Mean-field theory and entanglement in the transverse-field Ising model on a triangle

Each site has a spin ½ with Pauli matrices X, Y, Z, and a string is a product of these. Is the lowest energy of a product of single-site states also a lower bound on the lowest eigenvalue E₀?
  (a) H = Z₁Z₂ + Z₁Z₃ + Z₂Z₃ − X₁ − X₂ − X₃
  (b) H = 3Z₁Z₂ + 3Z₁Z₃ + 3Z₂Z₃ − 4X₁ − 4X₂ − 4X₃

Bounds are rounded outwards (lower ones down, upper ones up). Percentages come from the rounded numbers as printed.

(a) Such a product, with Bloch vectors (xᵢ, yᵢ, zᵢ), has the energy E = z₁z₂ + z₁z₃ + z₂z₃ − x₁ − x₂ − x₃. Each vector has length at most 1, so with one Lagrange multiplier for each site,
  L = (x₁² + z₁²) + (x₂² + z₂²) + (x₃² + z₃²) ≤ 3,
and completing the squares gives
  2E + L + 3 = (x₁ − 1)² + (x₂ − 1)² + (x₃ − 1)² + (z₁ + z₂ + z₃)².
So every product of single-site states, and every mixture of them, has E ≥ −(3 + 3)/2 = −3.

Now allow entanglement, and take the state (unnormalized, with Z = 1 on ↑):
  |↑↑↑⟩ + 2|↑↑↓⟩ + 2|↑↓↑⟩ + 2|↑↓↓⟩ + 2|↓↑↑⟩ + 2|↓↑↓⟩ + 2|↓↓↑⟩ + |↓↓↓⟩ on sites 1, 2 and 3, with ⟨X₁⟩ = ⟨X₂⟩ = ⟨X₃⟩ = 12/13, ⟨Z₁Z₂⟩ = ⟨Z₁Z₃⟩ = ⟨Z₂Z₃⟩ = −3/13
This gives ⟨H⟩ = −3/13 − 3/13 − 3/13 − 12/13 − 12/13 − 12/13 = −45/13 ≤ −3.4615. That is 15% deeper than the bound on products. So mean-field theory gives no lower bound, and every ground state is entangled.

On any set of mutually anticommuting strings P, Σ⟨P⟩² ≤ 1, because the operator Σ⟨P⟩P has the mean Σ⟨P⟩² and squares to that same number. These inequalities can be added with weights. The weighted sets
  1 × {Z₁Z₂, X₁}
  1 × {Z₁Z₃, X₃}
  1 × {Z₂Z₃, X₂}
add up to ⟨Z₁Z₂⟩² + ⟨Z₁Z₃⟩² + ⟨Z₂Z₃⟩² + ⟨X₁⟩² + ⟨X₂⟩² + ⟨X₃⟩² ≤ 3. By Cauchy–Schwarz, with each squared coupling divided by its coefficient in that sum,
  ⟨H⟩² ≤ 3·(1 + 1 + 1 + 1 + 1 + 1) = 18,
so all states have ⟨H⟩ ≥ −3√2 ≥ −4.2427.

Hence −4.2427 ≤ E₀ ≤ −3.4615, a gap of 23% of the trial energy's depth below the spectrum's mean (at 0). Numerically (uncertified) E₀ ≈ −3.4641, so the lower bound has over 99% of the slack.

(b) Here E = 3z₁z₂ + 3z₁z₃ + 3z₂z₃ − 4x₁ − 4x₂ − 4x₃. With
  L = 4(x₁² + z₁²) + 4(x₂² + z₂²) + 4(x₃² + z₃²) ≤ 12,
we have
  2E + L + 12 = 4(x₁ − 1)² + 4(x₂ − 1)² + 4(x₃ − 1)² + (1/4)(4z₁ + 3z₂ + 3z₃)² + (1/28)(7z₂ + 3z₃)² + (10/7)z₃².
So every product of single-site states has E ≥ −(12 + 12)/2 = −12.

Now allow entanglement, and take the state:
  |↑↑↑⟩ + 2|↑↑↓⟩ + 2|↑↓↑⟩ + 2|↑↓↓⟩ + 2|↓↑↑⟩ + 2|↓↑↓⟩ + 2|↓↓↑⟩ + |↓↓↓⟩ on sites 1, 2 and 3, with ⟨X₁⟩ = ⟨X₂⟩ = ⟨X₃⟩ = 12/13, ⟨Z₁Z₂⟩ = ⟨Z₁Z₃⟩ = ⟨Z₂Z₃⟩ = −3/13
This gives ⟨H⟩ = 3·(−3/13) + 3·(−3/13) + 3·(−3/13) − 4·(12/13) − 4·(12/13) − 4·(12/13) = −171/13 ≤ −13.1538. That is 9.6% deeper than the bound on products, so the ground state is entangled.

The weighted sets
  1 × {Z₁Z₂, X₁}
  1 × {Z₁Z₃, X₃}
  1 × {Z₂Z₃, X₂}
add up to ⟨Z₁Z₂⟩² + ⟨Z₁Z₃⟩² + ⟨Z₂Z₃⟩² + ⟨X₁⟩² + ⟨X₂⟩² + ⟨X₃⟩² ≤ 3. By Cauchy–Schwarz,
  ⟨H⟩² ≤ 3·(9 + 9 + 9 + 16 + 16 + 16) = 225,
so all states have ⟨H⟩ ≥ −15.

Hence −15 ≤ E₀ ≤ −13.1538, a gap of 14% of the trial energy's depth below the spectrum's mean (at 0). Numerically E₀ ≈ −13.1655, so the lower bound has over 99% of the slack.